Two spinless fermions on a ring with two barriers

Two spinless fermions (ħ = m = 1) move in the continuum on a ring of circumference 10, with −5 ≤ x ≤ 5, in the potential v(x) = 2χ[−2.75, −2.25] + 0.2χ[2.25, 2.75], where χ is 1 on its interval and 0 elsewhere. They have the Gaussian repulsion w(r) = 4 exp(−4r²) along the chord r = (10/π)|sin(πΔx/10)|. E is the lowest level without flux. What does a flux Φ of half a quantum do?

Bounds, including those on one-particle levels, are rounded outwards (lower ones down, upper ones up). Tabulated gaps come from the printed numbers.

The lowest one-particle levels are:
Φ | orbital | free wavenumber | energy to first order in v | certified at least
0 | 1 | 0 | 0 + 0.11000 | 0.05201
0 | 2, 3 | ±(1/5)π | 0.19739 + 0.11000 ± 0.10820 | 0.19905, 0.35470
0 | 4, 5 | ±(2/5)π | 0.78957 + 0.11000 ± 0.10290 | 0.79612, 0.99003
½ | 1, 2 | ±(1/10)π | 0.04935 + 0.11000 ± 0.08963 | 0.06814, 0.14747
½ | 3, 4 | ±(3/10)π | 0.44413 + 0.11000 ± 0.08671 | 0.46721, 0.61095
Dropping w gives E ≥ 0.05201 + 0.19905 = 0.25106.

A preliminary trial state gives E ≤ 0.26. Bazley's inequality w ≥ P[P(w + c)⁻¹P]⁻¹P − c holds for any projection P and shift c > 0. If P keeps the orbital products with energy under the cutoff 0.26 + c, all others stay at or above 0.26, and a finite matrix gives the bound. For the orbitals (1,2) alone, ⟨w⟩ ≈ 0.3863 − 0.3787 ≈ 0.0076 would become 1/9.886 − 0.1 ≈ 0.0012 at c = 0.1. The cutoff 0.36 keeps one state and gives 0.252. The best trial state's main configurations in the first eight orbitals have these uncertified weights.
orbitals | energy | in that matrix's lowest state | in the best trial state
(1,2) | 0.05201 + 0.19905 = 0.25106 | 1.0000 | 0.9988
(2,3) | 0.19905 + 0.35470 = 0.55375 | left out | 0.0006
all others | – | under 0.0005 | 0.0006

Rayleigh–Ritz gives upper bounds, and gaps are relative to w's effect, 0.00590.
c | cutoff | states | lower | upper | gap | time
0.1 | 0.36 | 1 | 0.2522 | 0.2587 | 110% | 20 ms
0.5 | 0.76 | 3 | 0.2539 | 0.2584 | 76% | 20 ms
1 | 1.26 | 8 | 0.2548 | 0.2580 | 54% | 20 ms
3 | 3.26 | 21 | 0.2561 | 0.2576 | 25% | 20 ms
10 | 10.26 | 75 | 0.25686 | 0.25711 | 4.2% | 30 ms
30 | 30.26 | 232 | 0.256949 | 0.256964 | 0.25% | 60 ms
So 0.256949 ≤ E ≤ 0.256964. Even without w, the enclosures of the orbital energies would leave a gap of 7.8×10⁻⁶. The trial state has ⟨w⟩ ≈ 0.00458 and largest natural occupations 1.000, 1.000, under 0.001, under 0.001.

The same method encloses the other state.
state | bound without w | main orbitals and weight | lower | upper | minus E
lowest level at Φ = ½ | 0.21561 | (1,2), over 99% | 0.222277 | 0.222303 | [−0.034687, −0.034646]
The flux lowers the ground state by between 0.034646 and 0.034687.

Other repulsions give:
w | ground state at Φ = 0 | at Φ = ½ | shift
0.4 exp(−4r²) | [0.25180, 0.25182] | [0.21645, 0.21648] | [−0.03537, −0.03532]
exp(−4r²) | [0.25283, 0.25285] | [0.21762, 0.21764] | [−0.03523, −0.03519]
2 exp(−4r²) | [0.25438, 0.25440] | [0.21936, 0.21939] | [−0.03504, −0.03499]
6 exp(−4r²) | [0.25901, 0.25904] | [0.22461, 0.22465] | [−0.03443, −0.03436]